The spectral gap from a supersymmetric partner

On the line let W = (1/2) tanh³x − (1/8) tanh²x + tanh x and H₋ = −d²/dx² + W² − W′. Its gap Δ is the slowest relaxation rate of the diffusion dX = −2W(X)dt + √2·dB. Bound Δ.

Bounds are rounded outwards (lower ones down, upper ones up). Percentages come from the rounded numbers as printed.

With Q = d/dx + W, H₋ = Q†Q annihilates the normalizable exp(−∫W). QQ† has the same spectrum without that zero, so Δ is the lowest level of H = QQ† = −d²/dx² + V, with V = W² + W′. Put t = tanh x ∈ (−1, 1), so that t′ = 1 − t² and V = t⁶/4 − t⁵/8 − 31t⁴/64 + 3t²/2 − t/4 + 1, which tends to 169/64 on the left and 121/64 on the right.

The Bakry–Émery bound Δ ≥ inf 2W′ says nothing, as 2W′ = −3t⁴ + t³/2 + t² − t/2 + 2 gets down to 0.

For real w(x), integrating ‖ψ′ + wψ‖² by parts gives H = A†A + U, with A = d/dx + w and U = V + w′ − w². As A†A ≥ 0, Δ ≥ inf U, and a number lies under U if the difference can be written with no negative term.

With w = at, U = t⁶/4 − t⁵/8 − 31t⁴/64 + (−a² − a + 3/2)t² − t/4 + a + 1, and inf U is largest near a = 0.581. For w = 7t/12,
  w′ = 7/12 − 7t²/12 and w² = 49t²/144
  U = t⁶/4 − t⁵/8 − 31t⁴/64 + 83t²/144 − t/4 + 19/12
  U − 31/20 = (1 − t)[(t − 1/4)²[(1/4)(t + 1)²(1 − t) + 479/2016] + (25/2016)(t + 9/20)²] + 1/2880 ≥ 0
so Δ ≥ 31/20 = 1.55.

With w = bt + a, U = t⁶/4 − t⁵/8 − 31t⁴/64 + (−b² − b + 3/2)t² − (2ab + 1/4)t − a² + b + 1, and inf U is largest near a = −0.238 and b = 0.722. For w = 29t/40 − 19/80,
  w′ = 29/40 − 29t²/40 and w² = 841t²/1600 − 551t/1600 + 361/6400
  U = t⁶/4 − t⁵/8 − 31t⁴/64 + 399t²/1600 + 151t/1600 + 10679/6400
  U − 33/20 = (1 − t)[(t + 3/4)²[(t + 1/5)²(7/20 − t/4) + (9499/704000 − t/200)] + (529/140800)(t − 19/92)²] + 19/6400 ≥ 0
so Δ ≥ 33/20 = 1.65.

No orthogonality is needed for an upper bound on the partner. Take ψ = φ = e^(x/4) (sech x)^(3/4), so that ψ′/φ = 1/4 − 3t/4. Averaging over the normalized φ², (n + 3/2)⟨tⁿ⁺¹⟩ = n⟨tⁿ⁻¹⟩ + (1/2)⟨tⁿ⟩, so ⟨t⟩ = 1/3, ⟨t²⟩ = 7/15, ⟨t⁴⟩ = 107/315, ⟨t⁵⟩ = 151/693 and ⟨t⁶⟩ = 835/3003. Then
  kinetic = ⟨9t²/16 − 3t/8 + 1/16⟩ = 21/80 − 1/8 + 1/16 = 1/5
  potential = ⟨t⁶/4 − t⁵/8 − 31t⁴/64 + 3t²/2 − t/4 + 1⟩ = 835/12012 − 151/5544 − 3317/20160 + 7/10 − 1/12 + 1 = 78331/52416
and Δ ≤ 1/5 + 78331/52416 < 1.6945.

So 1.6500 ≤ Δ ≤ 1.6945, a gap of 2.6% of Δ itself. Numerically (uncertified) Δ ≈ 1.69309. On the same scale the lower bounds 1.5500 and 1.6500 miss it by 8.5% and 2.5%, and the upper by 0.083%.